Shooting with a truncated series for a quadratic-plus-sextic potential in two dimensions

(a) A particle in two dimensions has H = −∇² + V with V = 9r⁶ + 4r² (ħ²/2m = 1). E₀ is its lowest energy. Enclose E₀ with a few terms of a Taylor series.
(b) E₀ is its lowest energy with angular momentum ℓ = 1. The rest is as in (a).
(c) E₀ is its lowest energy with angular momentum ℓ = 2. The rest is as in (a).

(a) The ground state has no node, so work among radial states. Here ∇²ψ = ψ″ + ψ′/r, with weight r.

Solve (H − E)Pφ = 0 by a series P = Σcₙrⁿ with c₀ = 1, and cut it off, leaving (H − E)Pφ = Rφ. If P > 0 and R ≥ 0, Barta's inequality gives E₀ ≥ E. If R ≤ 0 up to a first zero of P, then Pφ cut off there is a trial state, and E₀ ≤ E.

With E = 4 and φ = e^(−r²), n²cₙ = (4n − 8)cₙ₋₂ + 9cₙ₋₈. So c₂ = 0/4 = 0 and c₄ = 0/16 = 0. Stopping there,
  P = 1 > 0
  R = 9r⁶ ≥ 0
so E₀ ≥ 4.

With E = 6 and φ = e^(−2r²), n²cₙ = (8n − 14)cₙ₋₂ − 12cₙ₋₄ + 9cₙ₋₈. So c₂ = 2/4 = 1/2, c₄ = (9 − 12)/16 = −3/16 and c₆ = (−51/8 − 6)/36 = −11/32. Stopping there,
  P(2) = 1 + 2 − 3 − 22 < 0
  −R = 99r¹²/32 + 27r¹⁰/16 − 69r⁸/8 + 95r⁶/16 = r⁶(r² − 2/3)²(99r²/32 + 77/16) + r⁶(r² − 43/24)² + 113r⁶/192 ≥ 0 up to r = 2
so E₀ ≤ 6.

So 4.00 ≤ E₀ ≤ 6.00, a gap of 35% of the zero-point energy. Numerically (uncertified) E₀ ≈ 5.688. On the same scale the lower bound misses it by 30%, and the upper by 5.5%.

(b) Writing ψ = re^(iθ)f(r) makes f a radial function in 4 dimensions, with ∇²f = f″ + 3f′/r and weight r³.

With E = 11 and φ = e^(−11r²/4), n(n + 2)cₙ = (11n − 11)cₙ₋₂ − (105/4)cₙ₋₄ + 9cₙ₋₈. So c₂ = 11/8 and c₄ = (363/8 − 105/4)/24 = 51/64. Stopping there,
  P = 51r⁴/64 + 11r²/8 + 1 > 0
  R = 459r¹⁰/64 + 99r⁸/8 − 3051r⁶/256 + 495r⁴/64 = r⁴(r² − 1/2)²(459r²/64 + 1251/64) + 747r⁶/128 + 729r⁴/256 ≥ 0
so E₀ ≥ 11.

With E = 12 and φ = e^(−3r²/2), n(n + 2)cₙ = (6n − 12)cₙ₋₂ − 5cₙ₋₄ + 9cₙ₋₈. So c₂ = 0/8 = 0, c₄ = (−5)/24 = −5/24, c₆ = (−5)/48 = −5/48 and c₈ = (−15/4 + 25/24 + 9)/80 = 151/1920. Stopping there,
  P = 151r⁸/1920 − 5r⁶/48 − 5r⁴/24 + 1 = (r² − 2)²(151r⁴/1920 + 101r²/480 + 1/4) + 11r⁴/160 + 19r²/120 > 0
  R = 453r¹⁴/640 − 15r¹²/16 − 871r¹⁰/384 + 1031r⁸/240 = r⁸(r² − 2)²(453r²/640 + 143/160) + r⁸(r² − 4/5)² + 29r¹⁰/384 + 97r⁸/1200 ≥ 0
so E₀ ≥ 12.

With E = 27/2 and φ = e^(−9r²/4), n(n + 2)cₙ = (9n − 27/2)cₙ₋₂ − (65/4)cₙ₋₄ + 9cₙ₋₈. So c₂ = (9/2)/8 = 9/16, c₄ = (405/32 − 65/4)/24 = −115/768 and c₆ = (−3105/512 − 585/64)/48 = −2595/8192. Stopping there,
  P(2) = 1 + 9/4 − 115/48 − 2595/128 < 0
  −R = 23355r¹²/8192 + 345r¹⁰/256 − 334563r⁸/32768 + 348877r⁶/49152 = r⁶(r² − 1)²(23355r²/8192 + 28875/4096) + 34017r⁸/32768 + 2377r⁶/49152 ≥ 0 up to r = 2
so E₀ ≤ 27/2 = 13.5.

So 12.00 ≤ E₀ ≤ 13.50, a gap of 12% of the height above the bottom of the well. Numerically (uncertified) E₀ ≈ 12.858. On the same scale the lower bounds 11.00 and 12.00 miss it by 14% and 6.7%, and the upper by 5.0%.

(c) Writing ψ = r²e^(2iθ)f(r) makes f a radial function in 6 dimensions, with ∇²f = f″ + 5f′/r and weight r⁵.

With E = 20 and φ = e^(−5r²/2), n(n + 4)cₙ = (10n − 10)cₙ₋₂ − 21cₙ₋₄ + 9cₙ₋₈. So c₂ = 10/12 = 5/6, c₄ = (25 − 21)/32 = 1/8, c₆ = (25/4 − 35/2)/60 = −3/16, c₈ = (−105/8 − 21/8 + 9)/96 = −9/128 and c₁₀ = (−405/64 + 63/16 + 15/2)/140 = 327/8960. Stopping there,
  P = 327r¹⁰/8960 − 9r⁸/128 − 3r⁶/16 + r⁴/8 + 5r²/6 + 1 = (r² − 8/3)²(327r⁶/8960 + 557r⁴/4480 + 121r²/560 + 9/64) + 5093r⁴/20160 + 59r²/1260 > 0
  R = 2943r¹⁶/8960 − 81r¹⁴/128 − 3141r¹²/1280 + 741r¹⁰/112 = r¹⁰(r² − 5/2)²(2943r²/8960 + 1809/1792) + 19377r¹²/35840 + 2199r¹⁰/7168 ≥ 0
so E₀ ≥ 20.

With E = 22 and φ = e^(−5r²/2), n(n + 4)cₙ = (10n − 12)cₙ₋₂ − 21cₙ₋₄ + 9cₙ₋₈. So c₂ = 8/12 = 2/3, c₄ = (56/3 − 21)/32 = −7/96 and c₆ = (−7/2 − 14)/60 = −7/24. Stopping there,
  P(2) = 1 + 8/3 − 7/6 − 56/3 < 0
  −R = 21r¹²/8 + 21r¹⁰/32 − 97r⁸/8 + 893r⁶/96 = (21/8)r⁸(r² − 1)² + (189/32)r⁶(r² − 236/189)² + 563r⁶/6048 ≥ 0 up to r = 2
so E₀ ≤ 22.

So 20.00 ≤ E₀ ≤ 22.00, a gap of 9.4% of the height above the bottom of the well. Numerically (uncertified) E₀ ≈ 21.303. On the same scale the lower bound misses it by 6.1%, and the upper by 3.3%.